Both bounds from the moments of r₁₂: masses 5 and 1 with the repulsion e^(−r/10)/(2r)

In the 3D continuum, two particles around a fixed centre have, in scaled units,
H = p₁²/10 + p₂²/2 − 1/r₁ − 1/r₂ + V, with V = e^(−r₁₂/10)/(2r₁₂).
Bound the lowest energy E.

Final and intermediate bounds are rounded outwards (lower ones down, upper ones up), with their terms rounded in the safe direction and Δ down. Gaps come from the printed bounds.

1. The bare state. Without V the ground state is φ = exp(−5r₁ − r₂), at −3, and the next level is 3/8 higher. That alone gives E ≥ −3. Convolving the two clouds gives u = r₁₂ the density −(625u/1728 − 625u²/144)e^(−2u) + (625u/1728 + 125u²/144)e^(−10u), so
⟨u⟩ = 3323/2160, ⟨u²⟩ = 3.12, ⟨u³⟩ = 28321/3600, ⟨u⁴⟩ = 23.736;
⟨ue^(u/10)⟩ ≈ 1.89409, ⟨u²e^(u/10)⟩ ≈ 4.04081, ⟨u³e^(u/10)⟩ ≈ 10.7204, ⟨u⁴e^(u/10)⟩ ≈ 34.0378, ⟨u⁵e^(u/10)⟩ ≈ 125.888;
⟨e^(−u/10)/u⟩ ≈ 0.856277, ⟨e^(−u/10)⟩ ≈ 0.860539, ⟨ue^(−u/10)⟩ ≈ 1.26213, ⟨u²e^(−u/10)⟩ ≈ 2.43936, ⟨u³e^(−u/10)⟩ ≈ 5.86035.

2. Lower bounds. For any f(u), write ⟨f⟩φ as fφ plus a part orthogonal to φ. A state's overlap with the first is limited by its ⟨V⟩, and with the second by its excitation energy, through Cauchy–Schwarz. So E ≥ −3 + Δ whenever 0 < Δ < 3/8 and ⟨f⟩²/Δ ≥ ⟨f²/V⟩ + Var f/(3/8 − Δ).
f = 1 is Bazley's choice: ⟨1/V⟩ ≤ 3.7882 allows Δ = 0.2639, so E ≥ −2.7361.
f = 1 − 0.13u: f² = 1 − 0.26u + 0.0169u², ⟨f⟩ ≥ 0.80000, ⟨f²/V⟩ ≤ 2.0494 and Var f ≤ 0.01273. As 0.80000²/0.2908 ≥ 2.0494 + 0.01273/(3/8 − 0.2908), E ≥ −2.7092.
f = 1 − 0.16u + 0.009u²: f² = 1 − 0.32u + 0.0436u² − 0.00288u³ + 0.000081u⁴, ⟨f⟩ ≥ 0.78193, ⟨f²/V⟩ ≤ 1.9613 and Var f ≤ 0.01159. As 0.78193²/0.2912 ≥ 1.9613 + 0.01159/(3/8 − 0.2912), E ≥ −2.7088.

3. Upper bounds. The trial state g(u)φ lies ⟨0.6g′² + Vg²⟩/⟨g²⟩ above −3.
g = 1: E ≤ −3 + 0.42814 ≤ −2.5718.
g = 1 + 0.7u: g² = 1 + 1.4u + 0.49u² and g′² = 0.49, so E ≤ −3 + (0.294 + 1.3398)/4.6825 ≤ −2.6510.
g = 1 + 0.2u + 0.15u²: g² = 1 + 0.4u + 0.34u² + 0.06u³ + 0.0225u⁴ and g′² = 0.04 + 0.12u + 0.09u², so E ≤ −3 + (0.3033 + 0.95392)/3.6822 ≤ −2.6585.

Result: −2.7088 ≤ E ≤ −2.6585. Relative to the trial energy's rise above step 1, 0.3415, the gaps are 22.7% (constant f), 14.8% (linear f) and 14.7% (quadratic f).

Second case. Two particles around a fixed centre have, in scaled units,
H = p₁²/10 + p₂²/2 − 1/r₁ − 1/r₂ + V, with V = e^(−r₁₂/10)/(3r₁₂).

1. The bare state. As in the last case.

2. Lower bounds. Now E ≥ −3 + Δ whenever 0 < Δ < 3/8 and ⟨f⟩²/Δ ≥ ⟨f²/V⟩ + Var f/(3/8 − Δ).
f = 1 is Bazley's choice: ⟨1/V⟩ ≤ 5.6823 allows Δ = 0.1759, so E ≥ −2.8241.
f = 1 − 0.19u: f² = 1 − 0.38u + 0.0361u², ⟨f⟩ ≥ 0.70769, ⟨f²/V⟩ ≤ 2.2368 and Var f ≤ 0.02720. As 0.70769²/0.2086 ≥ 2.2368 + 0.02720/(3/8 − 0.2086), E ≥ −2.7914.
f = 1 − 0.3u + 0.03u²: f² = 1 − 0.6u + 0.15u² − 0.018u³ + 0.0009u⁴, ⟨f⟩ ≥ 0.63207, ⟨f²/V⟩ ≤ 1.7349 and Var f ≤ 0.02519. As 0.63207²/0.2114 ≥ 1.7349 + 0.02519/(3/8 − 0.2114), E ≥ −2.7886.

3. Upper bounds. The trial state g(u)φ lies ⟨0.6g′² + Vg²⟩/⟨g²⟩ above −3.
g = 1: E ≤ −3 + 0.28543 ≤ −2.7145.
g = 1 + 0.4u: g² = 1 + 0.8u + 0.16u² and g′² = 0.16, so E ≤ −3 + (0.096 + 0.58222)/2.7299 ≤ −2.7515.
g = 1 + 0.2u + 0.06u²: g² = 1 + 0.4u + 0.16u² + 0.024u³ + 0.0036u⁴ and g′² = 0.04 + 0.048u + 0.0144u², so E ≤ −3 + (0.09527 + 0.49403)/2.3888 ≤ −2.7533.

Result: −2.7886 ≤ E ≤ −2.7533. Relative to the trial energy's rise above step 1, 0.2467, the gaps are 28.7% (constant f), 15.4% (linear f) and 14.3% (quadratic f).

Third case. Two particles around a fixed centre have, in scaled units,
H = p₁²/10 + p₂²/2 − 1/r₁ − 1/r₂ + V, with V = e^(−r₁₂/10)/(4r₁₂).

1. The bare state. As in the last case.

2. Lower bounds. Now E ≥ −3 + Δ whenever 0 < Δ < 3/8 and ⟨f⟩²/Δ ≥ ⟨f²/V⟩ + Var f/(3/8 − Δ).
f = 1 is Bazley's choice: ⟨1/V⟩ ≤ 7.5764 allows Δ = 0.1319, so E ≥ −2.8681.
f = 1 − 0.2u: f² = 1 − 0.4u + 0.04u², ⟨f⟩ ≥ 0.69231, ⟨f²/V⟩ ≤ 2.8264 and Var f ≤ 0.03013. As 0.69231²/0.1615 ≥ 2.8264 + 0.03013/(3/8 − 0.1615), E ≥ −2.8385.
f = 1 − 0.36u + 0.04u²: f² = 1 − 0.72u + 0.2096u² − 0.0288u³ + 0.0016u⁴, ⟨f⟩ ≥ 0.57096, ⟨f²/V⟩ ≤ 1.8114 and Var f ≤ 0.03170. As 0.57096²/0.1660 ≥ 1.8114 + 0.03170/(3/8 − 0.1660), E ≥ −2.834.

3. Upper bounds. The trial state g(u)φ lies ⟨0.6g′² + Vg²⟩/⟨g²⟩ above −3.
g = 1: E ≤ −3 + 0.21407 ≤ −2.7859.
g = 1 + 0.26u: g² = 1 + 0.52u + 0.0676u² and g′² = 0.0676, so E ≤ −3 + (0.04056 + 0.34727)/2.0108 ≤ −2.8071.
g = 1 + 0.2u + 0.02u²: g² = 1 + 0.4u + 0.08u² + 0.008u³ + 0.0004u⁴ and g′² = 0.04 + 0.016u + 0.0016u², so E ≤ −3 + (0.04177 + 0.33084)/1.9374 ≤ −2.8076.

Result: −2.834 ≤ E ≤ −2.8076. Relative to the trial energy's rise above step 1, 0.1924, the gaps are 31.4% (constant f), 16.1% (linear f) and 13.7% (quadratic f).